Zero-point energy of BrSN with the exact kinetic energy

In BrSN, let ρ₁ and ρ₂ be the vectors from the central S to Br and N, in units of 2.378 and 1.451 Å, and θ the angle between them. Put uᵢ = 1/|ρᵢ|, zᵢ = 1 − uᵢ and d = cos θ + 0.479. With the commonest isotopes and the centre of mass removed, in cm⁻¹,

H = −0.03777∇₁² − 0.5718∇₂² − (0.3054∇₁ + 0.5004∇₂)² + V₁ + V₂ + (0.03777u₁² + 0.5718u₂²)(42500d² − 17300d³) + W,
V₁ = 174000z₁² − 149000z₁³ + 2000000z₁⁶,
V₂ = 574000z₂² − 631000z₂³ + 20000000z₂⁶,
W = 45000z₁z₂ + 5600z₁u₂d − 9600z₂u₂d.

The potential was fitted to B3LYP/def2-TZVPP gradients near equilibrium, except for the sixth powers, which were added to keep each Vᵢ above most of its quadratic term. The bend had its last coefficient reduced in size, to leave it one minimum. The rounded numbers define H. Bound the lowest of its levels E₀ ≤ E₁ ≤ … with zero angular momentum. All claims are about this model, not about experiment.

Bounds, including any figure marked "at least", are rounded outwards (lower ones down, upper ones up), and the coefficients of inequalities in the safe direction. Gaps and percentages come from the printed bounds.

Three steps lead to a solvable operator below H. The term with the sum of gradients is the central S atom's kinetic energy, which is nonnegative and is dropped. By Sturm's theorem V₁ ≥ 144000z₁² and V₂ ≥ 479000z₂². And completing squares, 45000z₁z₂ ≥ −32900z₁² − 15400z₂², 5600z₁u₂d ≥ −4360z₁² − 3150·0.5718u₂²d² and −9600z₂u₂d ≥ −12800z₂² − 3150·0.5718u₂²d²; the bend on the other bond is lowered by the same 6300d², to match.

At zero angular momentum ψ depends only on the lengths ρᵢ and on c = cos θ, and on ρ₁ρ₂ψ each −∇ᵢ² acts as −∂²/∂ρᵢ² + uᵢ²L², with L² = −∂_c(1 − c²)∂_c. What is left therefore separates, since both bonds see the same angular operator L² + 36200d² − 17300d³. Its lowest levels λ are at least 165.97 and 498.12, as found in Legendre polynomials with the potential among high degrees replaced by its minimum.

Each bond is then a Kratzer problem k(−∂²/∂ρ² + λu²) + Dz², with levels D(1 − g/n²) for g = D/k and n = v + ½ + √(g + λ + ¼), v = 0, 1, …. For S–Br, k = 0.03777 and D = 144000 − 32900 − 4360 = 106740, so g ≈ 2826050 and the lowest has n − √g ≈ 0.549438 and an energy of at least 69.73. For S–N, k = 0.5718 and D = 479000 − 15400 − 12800 = 450800, so g ≈ 788388 and the lowest has n − √g ≈ 0.593597 and an energy of at least 602.14. Adding the two bonds' energies at the same λ, for quanta (v₁, v₂, angular), gives E₀ ≥ 671.87 from (0, 0, 0), E₁ ≥ 798.63 from (1, 0, 0), E₂ ≥ 873.84 from (0, 0, 1) and E₃ ≥ 925.15 from (2, 0, 0) (200 ms).

That bound on E₀ is 299 under the best upper bound below, or 31% of E₀. In the best trial state below (uncertified), the central atom's kinetic energy accounts for 175 of it, the lowered stretching curves for 68 and the cross terms for 41; the other 15 is gained by relaxing the state.

Temple's inequality needs a bound on E₁ above E₀ ≈ 970.6, and 798.63 is below it. Call the separable operator H₀. The levels of H₀ + t(H − H₀) rise with t, so a lower bound at one t holds at all larger t, and for H. If at some t a level's Ritz value is under the known bound on the next, Lehmann's method bounds that level and all lower ones from below. Starting from the separable state (2, 0, 1), with 520 functions (31 s):

t | known | Ritz value of the level beneath, at this t | new bounds
0.06 | E₇ ≥ 1127.08 | 1106.0 | E₆ ≥ 1106, E₅ ≥ 1104.3
0.16 | E₅ ≥ 1104.3 | 1096.3 | E₄ ≥ 1096.2
0.24 | E₄ ≥ 1096.2 | 1078.2 | E₃ ≥ 1078.2
0.44 | E₃ ≥ 1078.2 | 1065.9 | E₂ ≥ 1065.9
0.6 | E₂ ≥ 1065.9 | 1054.6 | E₁ ≥ 1054.5

Now take ρ₁^1152.7 exp(−1152ρ₁) ρ₂^837 exp(−836ρ₂) (1 − cos θ)^100(1 + cos θ)^35 times a polynomial in ρ₁, ρ₂ and cos θ. All integrals are rational multiples of its norm (4.2 s). The Ritz energy ε is an upper bound, and with E₁ ≥ 1054.5 and the variance σ², Temple's lower bound is ε − σ²/(1054.5 − ε), provided that the denominator is positive.

degree | functions | ε | σ² | Temple's bound | gap/E₀
0 | 1 | 983.3 | 15100 | 771.2 | 22%
2 | 10 | 971.3 | 1428 | 954.1 | 1.8%
4 | 35 | 970.63 | 80.31 | 969.66 | 0.10%
6 | 84 | 970.597 | 3.648 | 970.552 | 0.0046%
8 | 165 | 970.5954 | 0.1748 | 970.5932 | 0.00023%
10 | 286 | 970.59526 | 0.01131 | 970.59512 | 1.4×10⁻⁵%

So 970.59512 ≤ E₀ ≤ 970.59526 for BrSN. The harmonic frequencies of this H are 1369.73, 354.73 and 222.99, and half their sum, 973.725, is too high by at least 3.1. The best state has ⟨z₁⟩ = 0.00115, ⟨z₂⟩ = 0.00236 and ⟨d⟩ = 0.00054, uncertified.

Gaps and ratios use the printed bounds unless stated. Intermediate decimals and uncertified values are each rounded from full precision. The final lower bound is the row of degree 10.